Local energies of the spin-1 Ising J₁–J₂ chain with a field along x and a field along z

Each site n ∈ ℤ has a spin Sₙ of length 1 (ħ = 1), and

H = Σₙ [−SᶻₙSᶻₙ₊₁ + SᶻₙSᶻₙ₊₂ − Sˣₙ − 2 Sᶻₙ].

Bound the ground-state energy per site, e, by Barta's inequality with Jastrow functions.

Bounds are rounded outwards (lower ones down, upper ones and ⟨H⟩ up), but a fraction's decimal after ≈ is rounded to the nearest. Gaps come from the printed bounds.

No off-diagonal element in the z basis is positive. The ground state is then nonnegative, so for any ψ > 0, e is an average of the local energy Hψ/ψ per site over configurations, and at least its minimum. For spins of length s and z component m, put ψ = φ Π √binomial(2s, s + m). A step from m to m ± 1 then contributes s ∓ m in place of a square root. In patterns, +, 0 and − are m = 1, 0 and −1.

For φ = 1 the local energy is −3 on the repeated pattern +, −1 on 0, 1 on −, −1.5 on +0, −7/3 on ++0 and −2.5 on +++0, and a search of all patterns finds nothing lower than −3.

For φ = Πₙ u^(Sᶻₙ) v^((Sᶻₙ)²), lowering Sᶻₙ multiplies φ by u⁻¹ v^(−2Sᶻₙ + 1) (with the values before the move).

pattern | local energy | at u = 2, v = 3/2
+ | −2 − u⁻¹v⁻¹ | −2.3333
0 | −0.5(u⁻¹v + uv) | −1.8750
− | 2 − uv⁻¹ | 0.6667
+0 | −0.5 − 0.5u⁻¹v⁻¹ − 0.25(u⁻¹v + uv) | −1.6042
+++0 | −1.5 − 0.75u⁻¹v⁻¹ − 0.125(u⁻¹v + uv) | −2.2188
++00 | −1.25 − 0.5u⁻¹v⁻¹ − 0.25(u⁻¹v + uv) | −2.3542
++−− | −1 − 0.5(u⁻¹v⁻¹ + uv⁻¹) | −1.8333

Each piece of the local energy depends on at most three consecutive spins, so a configuration is a path through overlapping words, and the lowest is a cycle. The table shows a few, including the lowest from a search of them all, the pattern ++00, so e ≥ −113/48 ≈ −2.3542.

For φ = Πₙ u^(Sᶻₙ) v^((Sᶻₙ)²) w^(SᶻₙSᶻₙ₊₁), lowering Sᶻₙ multiplies φ by u⁻¹ v^(−2Sᶻₙ + 1) w^(−Sᶻₙ₋₁ − Sᶻₙ₊₁).

pattern | local energy | at u = 13/6, v = 16/15, w = 13/10
+ | −2 − u⁻¹v⁻¹w⁻² | −2.2560
0 | −0.5(u⁻¹v + uv) | −1.4017
− | 2 − uv⁻¹w⁻² | 0.7981
+0 | −0.5 − 0.5u⁻¹v⁻¹ − 0.25(u⁻¹vw⁻² + uvw²) | −1.7656
++0 | −4/3 − (2/3)u⁻¹v⁻¹w⁻¹ − (1/6)(u⁻¹vw⁻² + uvw²) | −2.2547
+++0 | −1.5 − 0.25u⁻¹v⁻¹w⁻² − 0.5u⁻¹v⁻¹w⁻¹ − 0.125(u⁻¹vw⁻² + uvw²) | −2.2551
++00 | −1.25 − 0.5u⁻¹v⁻¹w⁻¹ − 0.25(u⁻¹vw⁻¹ + uvw) | −2.26221
++−− | −1 − 0.5(u⁻¹v⁻¹ + uv⁻¹) | −2.2320

With words of three spins, the search finds no cycle below the pattern ++00, so e ≥ −2.2623.

For φ = Πₙ u^(Sᶻₙ) v^((Sᶻₙ)²) w^(SᶻₙSᶻₙ₊₁) t^(SᶻₙSᶻₙ₊₂), lowering Sᶻₙ multiplies φ by u⁻¹ v^(−2Sᶻₙ + 1) w^(−Sᶻₙ₋₁ − Sᶻₙ₊₁) t^(−Sᶻₙ₋₂ − Sᶻₙ₊₂).

pattern | local energy | at u = 17/5, v = 23/22, w = 9/7, t = 5/6
+ | −2 − u⁻¹v⁻¹w⁻²t⁻² | −2.2451
0 | −0.5(u⁻¹v + uv) | −1.9310
− | 2 − uv⁻¹w⁻²t⁻² | −0.8330
+0 | −0.5 − 0.5u⁻¹v⁻¹t⁻² − 0.25(u⁻¹vw⁻² + uvw²) | −2.2180
+− | 2 − 0.5(u⁻¹v⁻¹w²t⁻² + uv⁻¹w²t⁻²) | −2.2056
+++0 | −1.5 − 0.25u⁻¹v⁻¹w⁻² − 0.5u⁻¹v⁻¹w⁻¹t⁻² − 0.125(u⁻¹vw⁻²t⁻² + uvw²t²) | −2.2436
+++00 | −1.4 − 0.2(u⁻¹v⁻¹w⁻² + u⁻¹vw⁻¹t⁻² + uvwt²) − 0.4u⁻¹v⁻¹w⁻¹t⁻¹ | −2.2427
+++−− | −1.2 − 0.2u⁻¹v⁻¹w⁻²t² − 0.4(u⁻¹v⁻¹ + uv⁻¹t²) | −2.2396

With words of five spins, the search finds no cycle below the pattern +, so e ≥ −2.2451.

A matrix-product state of bond dimension 16 gives e ≤ −2.24079. Each row below optimizes one factor for every product of z components of its type. The factors printed above were simplified, so a row of the same type can do better. A gap is the distance to −2.24079 as a fraction of |e| ≈ 2.24079.

products | factors | e ≥ | gap | some lowest patterns | ⟨H⟩ in ψ | time
one site | 2 | −2.314 | 3.3% | +, ++00, ++−− | −2.202 | 0.01 s
pairs, distance ≤ 1 | 3 | −2.256 | 0.68% | +, ++0, ++00 | −2.2316 | 0.01 s
pairs, distance ≤ 2 | 4 | −2.2443 | 0.16% | +, +−, +++0 | −2.24050 | 0.01 s
pairs, distance ≤ 3 | 5 | −2.2440 | 0.14% | +, +−, +++0 | −2.24054 | 0.02 s
pairs, distance ≤ 4 | 6 | −2.2434 | 0.12% | +, +−, ++++0 | not computed | 0.1 s
degree ≤ 4, distance ≤ 2 | 14 | −2.2427 | 0.085% | +, +0, +++0 | −2.24073 | 0.09 s
degree ≤ 4, distance ≤ 3 | 27 | −2.2423 | 0.067% | +, 0, +0 | −2.24076 | 0.5 s

So local energies and that state give −2.2423 ≤ e ≤ −2.24079. The lower bound comes from the optimized factors of the row “degree ≤ 4, distance ≤ 3”, by a separate certificate that is not printed. For comparison, locally translation-invariant density matrices on four spins give e ≥ −2.2423 (0.1 s).